A three-state model of the spatial extent of NSe⁺, bounded by hand

NSe⁺ has a bond of 1.58 Å, with z pointing from N to Se. Take the Coulomb Hamiltonian Ĥ of 8 electrons (32 more are frozen) in 7 orbitals: 9σ² 10σ² 4π⁴ of Hartree–Fock (RHF) in cc-pVTZ, and the span of their 3 most occupied MP2 natural virtuals. A is the spatial extent, Σr² over the 8 active electrons, about the centre of nuclear charge (in a₀²).

Keep only the RHF determinant Φ and the normalized parts 4π² → 5π² of ĤΦ and 4π → 5π of AΦ. In that order, rounding defines a finite model. With rows separated by semicolons, the energy above Φ's, in 0.01 Eh, is
H = [0, 31, 0; 31, 99, 7; 0, 7, 62],
and A = 56.633 + 0.1B, with
B = [0, 0, 24; 0, 2, 29; 24, 29, 1].
Enclose ⟨B⟩ in the lowest eigenvector ψ of H, whose eigenvalue is E₀. Bounds are rounded outwards.

The bounds on s² and 2sΔ, and the second proof's energy U, are rounded up before they are used. Widths and the percentage come from the printed numbers.

Without its first row and column, H has Gershgorin discs that start at 99 − 7 = 92 and 62 − 7 = 55. By interlacing, its second eigenvalue is at least β = 55. The discs of B give −52 ≤ B ≤ 54. A trial vector with mean energy U and variance σ² is within an angle of ψ whose sine s obeys s² ≤ σ²/(σ² + (β − U)²). If B has mean b and variance Δ² in it, splitting ψ along and across it gives b − 2sΔ − s²(b + 52) ≤ ⟨B⟩ ≤ b + 2sΔ + s²(54 − b).

Φ itself has U = b = 0, σ² = 31² = 961 and Δ² = 24² = 576. So s² ≤ 961/(961 + 55²) ≈ 0.242, 2sΔ ≤ 23.7, and ⟨B⟩ lies in [−37, 37].

First-order perturbation theory gives (1, −31/99, 0/62), and 20 times that rounds to v = (20, −6, 0). Then v·v = 436, Hv = (−186, 26, −42) and Bv = (0, −12, 306), so U = −3876/436 ≈ −8.88991, σ² = 37036/436 − U² ≈ 5.9145, b = 72/436 ≈ 0.165 and Δ² = 93780/436 − b² ≈ 215.1. So s² ≤ 5.9145/(5.9145 + 63.89²) ≈ 0.00145, 2sΔ ≤ 1.12, and ⟨B⟩ lies in [−1.1, 1.4].

Correcting each entry but the first by its residual over H_ii − U gives (20, −6 + 27.3/107.9, 42/70.9), and 5 times that rounds to v = (100, −29, 3). Then v·v = 10850, Hv = (−899, 250, −17) and Bv = (72, 29, 1562), so U = −97201/10850 ≈ −8.9586175, σ² = 870990/10850 − U² ≈ 0.018748, b = 11045/10850 ≈ 1.018 and Δ² = 2445869/10850 − b² ≈ 224.4. So s² ≤ 0.018748/(0.018748 + 63.959²) ≈ 4.59×10⁻⁶, 2sΔ ≤ 0.0642, and ⟨B⟩ lies in [0.95, 1.09].

Correcting each entry but the first by its residual over H_ii − U gives (100, −29 + 9.8/108, 3 − 9.9/71), and 5 times that rounds to v = (500, −145, 14). Then v·v = 271221, Hv = (−4495, 1243, −147) and Bv = (336, 116, 7809), so U = −2429793/271221 ≈ −8.9587200, σ² = 21771683/271221 − U² ≈ 0.014187, b = 260506/271221 ≈ 0.960 and Δ² = 61106833/271221 − b² ≈ 224.4. So s² ≤ 0.014187/(0.014187 + 63.959²) ≈ 3.47×10⁻⁶, 2sΔ ≤ 0.0559, and ⟨B⟩ lies in [0.90, 1.02].

A second proof needs no gap. If H + λB − L is positive, its mean in ψ gives λ⟨B⟩ ≥ L − E₀ ≥ L − U, with U = −8.95872 from the last v. Each L is just under the lowest eigenvalue of H + λB, found numerically, at the best of 12 round λ of each sign. For λ = 0.005 and L = −8.95405 that matrix is [8.95405, 31, 0.12; 31, 107.96405, 7.145; 0.12, 7.145, 70.95905]. Eliminating from the last row up, exactly but shown rounded, leaves [8.953847, 30.987917; 30.987917, 107.244607], and finally 8.953847 − 30.987917²/107.244607 ≈ 8×10⁻⁶. All pivots are positive, so ⟨B⟩ ≥ (−8.95405 + 8.95872)/0.005 = 0.934.

For λ = −0.005 and L = −8.96381 that matrix is [8.96381, 31, −0.12; 31, 107.95381, 6.855; −0.12, 6.855, 70.95881]. Eliminating from the last row up, exactly but shown rounded, leaves [8.963607, 31.011593; 31.011593, 107.29158], and finally 8.963607 − 31.011593²/107.29158 ≈ 6×10⁻⁶. All pivots are positive, so ⟨B⟩ ≤ (−8.96381 + 8.95872)/(−0.005) = 1.018.

The overlap of the first proof's intervals is 1.2 times narrower than the second's interval. Together they put ⟨B⟩ in [0.95, 1.018], and this model's ⟨A⟩ in [56.728, 56.7348] a₀². Diagonalization (uncertified) gives E₀ = −8.95884, a second eigenvalue of 61.1 against β = 55, and ⟨B⟩ = 0.976, of whose size the width is 7.0%. With all ¹A₁ states of these orbitals, ⟨A⟩ would be 56.52; the bounds cover neither the truncation nor the rounding.